Linear He₃⁵⁺ along a magnetic field of 4.7e9 T

Nuclei of charges 2, 2 and 2 are fixed on the z axis at −0.4, 0 and 0.4, at distances r₁, r₂ and r₃ from the electron. In atomic units the nonrelativistic electron has H = ½(p + A)² − 10000 − 2/r₁ − 2/r₂ − 2/r₃, with A = 10000(−y, x, 0), so B = 20000, and the lowest Landau level is at 0. In the 3D continuum, enclose E, the lowest level with L_z = −3.

Bounds, including those on constants and percentages, are rounded outwards (lower ones down, upper ones up), as are the least and greatest depths. Gaps and percentages come from the printed numbers.

A share 0.0075 of p²/2 holds the united charge's level n = 4 at −1.125/0.0075, and lowers the Landau level by 40000(1 − √0.9925) ≈ 150.3, so E ≥ −301.

The Landau level n costs 20000n. Let Vₙ(z) be the attraction's element between levels 0 and n. A unit charge at the origin has V₀ = 100·[(15 − 18ζ² + 12ζ⁴ − 8ζ⁶)g + 30ζ − 16ζ³ + 8ζ⁵]/48, with ζ = 100·|z| and g = √π exp(ζ²) erfc ζ. That peaks at (5/16)√(10000π) ≤ 55.4, where (Vₙ/V₀)² = 1/16, 9/640 and 5/1024 for n = 1, 2, 3, and falls as 1/|z| − 0.0002/|z|³. On n ≥ 1, a computed matrix norm gives 1/r ≤ 0.43n√B, so the attraction uses at most 6·0.43/√20000 ≤ 0.019 of those levels' cost. Completing the square on them puts E between the lowest levels of the 1D wells V₀ (of all the nuclei) and
  W = V₀ + Y/0.981,  Y = Σ Vₙχₙ over all n ≥ 1.
Freezing z gives χₙ = Vₙ/(20000n), and Schur's test allows the smoothed χₙ = (20000n + ½p_z²)⁻¹Vₙ. The table's Y is summed from unrounded Vₙ.
z | axial attraction | V₀ | V₁ | V₂ | frozen Y | smoothed Y
0 | ∞ | 121 | 27.7 | 13 | 0.044 | 0.038
0.2 | 23.3 | 23.2 | 0.0500 | 2.9e-4 | 1.3e-7 | 1.3e-7
0.4 | ∞ | 118 | 27.7 | 13 | 0.044 | 0.038
0.405 | 407 | 113 | 24.2 | 11 | 0.033 | 0.030
0.41 | 207 | 102 | 17.7 | 6.4 | 0.017 | 0.017
0.42 | 107 | 79.4 | 8.25 | 1.9 | 0.0035 | 0.0039
0.44 | 56.9 | 51.8 | 2.12 | 0.22 | 2.3e-4 | 2.6e-4
0.5 | 26.2 | 25.8 | 0.188 | 0.0041 | 1.8e-6 | 1.8e-6
0.8 | 9.17 | 9.16 | 0.00362 | 4.8e-6 | 6.5e-10 | 6.5e-10

The nodes of u″ = −q²u, q² = 2(depth + ε), count the levels below ε. Take ε = −55.1 with the frozen W's greatest depth in each step, and ε = −33.8 with V₀'s least. Start from u′(0) = 0, by symmetry, and carry q and u′/u unrounded.
z | greatest | q | final u′/u | least | q | final u′/u
0 to 0.014 | 121 | 11.5 | −1.86 | 95.1 | 11.1 | −1.73
0.014 to 0.03 | 95.3 | 8.97 | −3.25 | 65.8 | 8.00 | −2.84
0.03 to 0.05 | 66.1 | 4.69 | −3.95 | 47.2 | 5.18 | −3.58
0.05 to 0.09 | 47.4 | 3.92i | −3.96 | 32.2 | 1.79i | −4.03
0.09 to 0.18 | 32.3 | 6.75i | −0.441 | 23.5 | 4.54i | −3.46
0.18 to 0.33 | 36.3 | 6.13i | 4.23 | 23.2 | 4.60i | −1.28
0.33 to 0.37 | 64 | 4.22 | 3.00 | 36.2 | 2.19 | −1.56
0.37 to 0.39 | 103 | 9.79 | 0.998 | 63.8 | 7.75 | −2.86
0.39 to 0.42 | 119 | 11.3 | −2.90 | 79.3 | 9.54 | −6.21
0.42 to 0.46 | 79.5 | 6.99 | −5.57 | 38.3 | 3.00 | −8.76
Beyond 0.46 the depths 38.4 and 0 add a node if u′/u < −5.78 and −8.22. With 0 and 1 nodes in z > 0, −55.1 ≤ E ≤ −33.8.

With fine steps, and χ₁ to χ_N smoothed and used in the trial f(z)(|0⟩ + Σχₙ|n⟩):
N | lower | upper | gap/binding | seconds
0 | −42.7111 | −42.7050 | 0.014% | 0.9
1 | −42.7109 | −42.7080 | 0.0068% | 0.9
3 | −42.7109 | −42.7083 | 0.0061% | 0.9
10 | −42.7109 | −42.7083 | 0.0061% | 0.8
Relative gaps use the electron's binding energy at the best upper bound, 42.7083, or about 1160 eV. The adiabatic approximation, which keeps V₀ alone, has its level between −42.7074 and −42.7050. So the fine steps account for a gap of at most 0.0057%, and that approximation misses between 0.0021% and 0.014% of the binding. The binding energy is overstated 7.0 times by the shared kinetic energy.

The adiabatic state has ⟨V₀⟩ ≈ 49.0 and √⟨z²⟩ ≈ 0.253 (uncertified), and rms distance from the axis √(8/20000) ≈ 0.0200.

At spacing R the nuclei repel with 10/R:
R | E from | to | total from | to
0.1 | −85.716 | −85.711 | 14.284 | 14.289
0.2 | −61.446 | −61.442 | −11.446 | −11.442
0.3 | −49.445 | −49.441 | −16.112 | −16.107
0.4 | −42.711 | −42.708 | −17.711 | −17.708
0.6 | −36.199 | −36.195 | −19.533 | −19.528
0.8 | −33.656 | −33.653 | −21.156 | −21.153
1.6 | −30.936 | −30.933 | −24.686 | −24.683
These points don't bracket a minimum. A lone He⁺ with L_z = −3 has its lowest level between −28.422 and −28.419, below every total here.